Order of two Bloch levels at k = (0, 0, 1) in a body-centred tetragonal lattice with space group I4₁/acd

A particle in the infinite continuum has H = −∇² + V, with

V = 1.5 C₁ − 2 C₂
C₁ = cos 2x − cos 2y
C₂ = sin 2x cos y sin z + sin x sin 2y cos z

The coordinates are the phases bᵢ·r of the conventional cell's reciprocal basis, so ∇² = ∂x² + ∂y² + 0.25∂z², with energies in units of ħ²b₁²/2m. Reciprocal vectors G = (h, j, l) have integer entries with h + j + l even, and |G|² = h² + j² + 0.25l².

At Bloch vector k = (0, 0, 1), sector A is even under (x, y, z) → (−x, y, z + π), and odd under (x, y + π, −z) and (x + π, −y, z). Sector B is even under (−x, y, z + π), (x + π, −y, z) and (−x + π, y, −z). Bound their lowest levels, E_A and E_B, and Δ = E_B − E_A.

Bounds are rounded outwards (lower ones down, upper ones up). Percentages and bounds on Δ come from the printed numbers.

Term by term V ≥ −(1.5×2 + 2×2) = −7, and subdividing the cell proves V ≥ v = −4.02.

Sector A has symmetrized waves of kinetic energy 1, 2, 2, …, of which eleven are needed.

function | kinetic energy t | mean square
f₁ = sin y | 1 | 1/2
f₂ = sin x cos y cos z | 2.25 | 1/8
f₃ = cos 2x sin y | 5 | 1/4
f₄ = sin 2x sin 2y sin z | 8.25 | 1/8
f₅ = sin 3y | 9 | 1/2
f₆ = sin 3x cos y cos z | 10.25 | 1/8
f₇ = sin x cos 3y cos z | 10.25 | 1/8
f₈ = cos 2x sin 3y | 13 | 1/4
f₉ = cos 4x sin y | 17 | 1/4
f₁₀ = sin 3x cos 3y cos z | 18.25 | 1/8
f₁₁ = sin 4x sin 2y sin z | 20.25 | 1/8

C₁f₁ = (1/2) f₁ + f₃ − (1/2) f₅
C₂f₁ = (1/2) f₂ + (1/2) f₄ − (1/2) f₇
Vf₁ = 0.75 f₁ − f₂ + 1.5 f₃ − f₄ − 0.75 f₅ + f₇
C₁f₃ = (1/2) f₁ + (1/2) f₃ − (1/2) f₈ + (1/2) f₉
C₂f₃ = −(1/4) f₂ + (1/4) f₆ + (1/4) f₇ − (1/4) f₁₀ + (1/4) f₁₁
Vf₃ = 0.75 f₁ + 0.5 f₂ + 0.75 f₃ − 0.5 f₆ − 0.5 f₇ − 0.75 f₈ + 0.75 f₉ + 0.5 f₁₀ − 0.5 f₁₁

So f₁ has energy θ = 1 + 0.75 = 1.75, and squared couplings (after normalization) w₂ = 1²/4 = 0.25, w₃ = 1.5²/2 = 1.125, w₄ = 1²/4 = 0.25, w₅ = 0.75² = 0.5625 and w₇ = 1²/4 = 0.25. Orthogonal to f₁ and f₃, H ≥ t + v ≥ 2 − 4.02 = −2.02. So E = −2.03 is a lower bound if the Schur complement of H − E on f₁ and f₃ is nonnegative. Each other function lowers that by at most the product of its couplings over t + v − E, which leaves 1/2 × [[a, b], [b, c]], with
a = 3.78 − 0.25/0.26 − 0.25/6.26 − 0.5625/7.01 − 0.25/8.26 ≥ 2.668
c = 3.89 − 0.0625/0.26 − 0.125/8.26 − 0.28125/11.01 − 0.28125/15.01 − 0.0625/16.26 − 0.0625/18.26 ≥ 3.582
|b| = |0.75 + 0.125/0.26 + 0.125/8.26| ≤ 1.246
As a > 0 and ac ≥ b², E_A ≥ −2.03. From above, f₁ + u f₃ has energy (1.75 + 1.5 u + 2.875 u²)/(1 + 0.5 u²), and u = −0.35 gives E_A ≤ 1.49.

Sector B starts at t = 1, 2, 2.25, …, of which 13 are needed.

function | t | mean square
g₁ = cos y | 1 | 1/2
g₂ = sin x sin y cos z | 2.25 | 1/8
g₃ = sin 2x sin z | 4.25 | 1/4
g₄ = cos 2x cos y | 5 | 1/4
g₅ = sin 2x cos 2y sin z | 8.25 | 1/8
g₆ = cos 3y | 9 | 1/2
g₇ = sin 3x sin y cos z | 10.25 | 1/8
g₈ = sin x sin 3y cos z | 10.25 | 1/8
g₉ = cos 2x cos 3y | 13 | 1/4
g₁₀ = sin 4x sin z | 16.25 | 1/4
g₁₁ = cos 4x cos y | 17 | 1/4
g₁₂ = sin 3x sin 3y cos z | 18.25 | 1/8
g₁₃ = sin 4x cos 2y sin z | 20.25 | 1/8

C₁g₁ = −(1/2) g₁ + g₄ − (1/2) g₆
C₂g₁ = (1/2) g₂ + (1/2) g₃ + (1/2) g₅ + (1/2) g₈
Vg₁ = −0.75 g₁ − g₂ − g₃ + 1.5 g₄ − g₅ − 0.75 g₆ − g₈
C₁g₄ = (1/2) g₁ − (1/2) g₄ − (1/2) g₉ + (1/2) g₁₁
C₂g₄ = −(1/4) g₂ + (1/4) g₇ − (1/4) g₈ + (1/4) g₁₀ + (1/4) g₁₂ + (1/4) g₁₃
Vg₄ = 0.75 g₁ + 0.5 g₂ − 0.75 g₄ − 0.5 g₇ + 0.5 g₈ − 0.75 g₉ − 0.5 g₁₀ + 0.75 g₁₁ − 0.5 g₁₂ − 0.5 g₁₃

Here θ = 1 − 0.75 = 0.25, and w₂ = 1²/4 = 0.25, w₃ = 1²/2 = 0.5, w₄ = 1.5²/2 = 1.125, w₅ = 1²/4 = 0.25, w₆ = 0.75² = 0.5625 and w₈ = 1²/4 = 0.25. Keeping g₁ and g₄, with E = −2.03 below 2 − 4.02:
a = 2.28 − 0.25/0.26 − 0.5/2.26 − 0.25/6.26 − 0.5625/7.01 − 0.25/8.26 ≥ 0.946
c = 3.14 − 0.0625/0.26 − 0.125/8.26 − 0.28125/11.01 − 0.125/14.26 − 0.28125/15.01 − 0.0625/16.26 − 0.0625/18.26 ≥ 2.824
|b| = |0.75 + 0.125/0.26 + 0.125/8.26| ≤ 1.246
As a > 0 and ac ≥ b², E_B ≥ −2.03. From above, g₁ + u g₄ has energy (0.25 + 1.5 u + 2.125 u²)/(1 + 0.5 u²), and u = −0.35 gives E_B ≤ −0.01.

So far −3.52 ≤ Δ ≤ 2.02, which leaves the order open. Now let P project on a sector's n functions of least kinetic energy, listed above or not. Ritz's upper bound ignores the rest. Schur's lower bound keeps the couplings to them, but lowers V to −4.02 among them. Aronszajn's lowers W = V + 4.02 ≥ 0 to WP(PWP)⁻¹PW, and also bounds the second level, which Temple's inequality needs.

sector | n | Ritz (upper) | Schur | Aronszajn | Temple | (upper − best lower)/splitting | time
A | 1 | 1.75 | −2.03 | −2.03 | no bound | 739% | 4 ms
A | 3 | 1.75 | −1.91 | −1.80 | no bound | 694% | 5 ms
A | 8 | 0.36 | −0.10 | −0.02 | −2.27 | 74% | 5 ms
A | 19 | 0.21 | 0.05 | 0.07 | −0.58 | 27% | 6 ms
A | 44 | 0.1033 | 0.1010 | 0.1011 | 0.0732 | 0.43% | 10 ms
A | 100 | 0.101376 | 0.101338 | 0.101339 | 0.100593 | 0.0072% | 27 ms
A | 222 | 0.10134277 | 0.10134269 | 0.10134268 | 0.10134023 | 1.6×10⁻⁵% | 0.1 s
B | 1 | 0.25 | −2.03 | −2.03 | no bound | 446% | 4 ms
B | 3 | 0.13 | −1.05 | −0.81 | no bound | 184% | 5 ms
B | 7 | −0.24 | −0.50 | −0.47 | −3.05 | 45% | 5 ms
B | 17 | −0.342 | −0.442 | −0.431 | −1.128 | 17% | 6 ms
B | 39 | −0.4057 | −0.4109 | −0.4105 | −0.4909 | 0.94% | 9 ms
B | 89 | −0.409852 | −0.409879 | −0.409878 | −0.410743 | 0.0051% | 23 ms
B | 201 | −0.40987571 | −0.40987589 | −0.40987589 | −0.40988440 | 3.5×10⁻⁵% | 94 ms

Hence −0.51121866 ≤ Δ ≤ −0.51121840, and B is lower. Among all the levels at this k (uncertified), E_A is shared by bands 5 and 6 and E_B is shared by bands 3 and 4.

First-order perturbation theory gives Δ = −1.5. Second order gives 1.75 − 0.25/1.25 − 1.125/4 − 0.25/7.25 − 0.5625/8 − 0.25/9.25 ≈ 1.137 for A, which is provably too high, by about 203% of |Δ|. For B it gives 0.25 − 0.25/1.25 − 0.5/3.25 − 1.125/4 − 0.25/7.25 − 0.5625/8 − 0.25/9.25 ≈ −0.517, which is provably too low, by about 21% of |Δ|.

Against E_B ≈ −0.4099, at n = 7 the Ritz value, −0.2489, is 0.1610 too high and the Schur bound, −0.4998, is 0.0899 too low. The omitted part of the state has mean kinetic energy 9.4 and mean potential −1.0 (uncertified), where the bound assumes −4.02. Giving every omitted function the least of their kinetic energies, 6, makes the Schur bound −0.7876, which multiplies its error by 4.2. Using the floor −7 instead makes the Schur bound −1.5905, which multiplies its error by 13.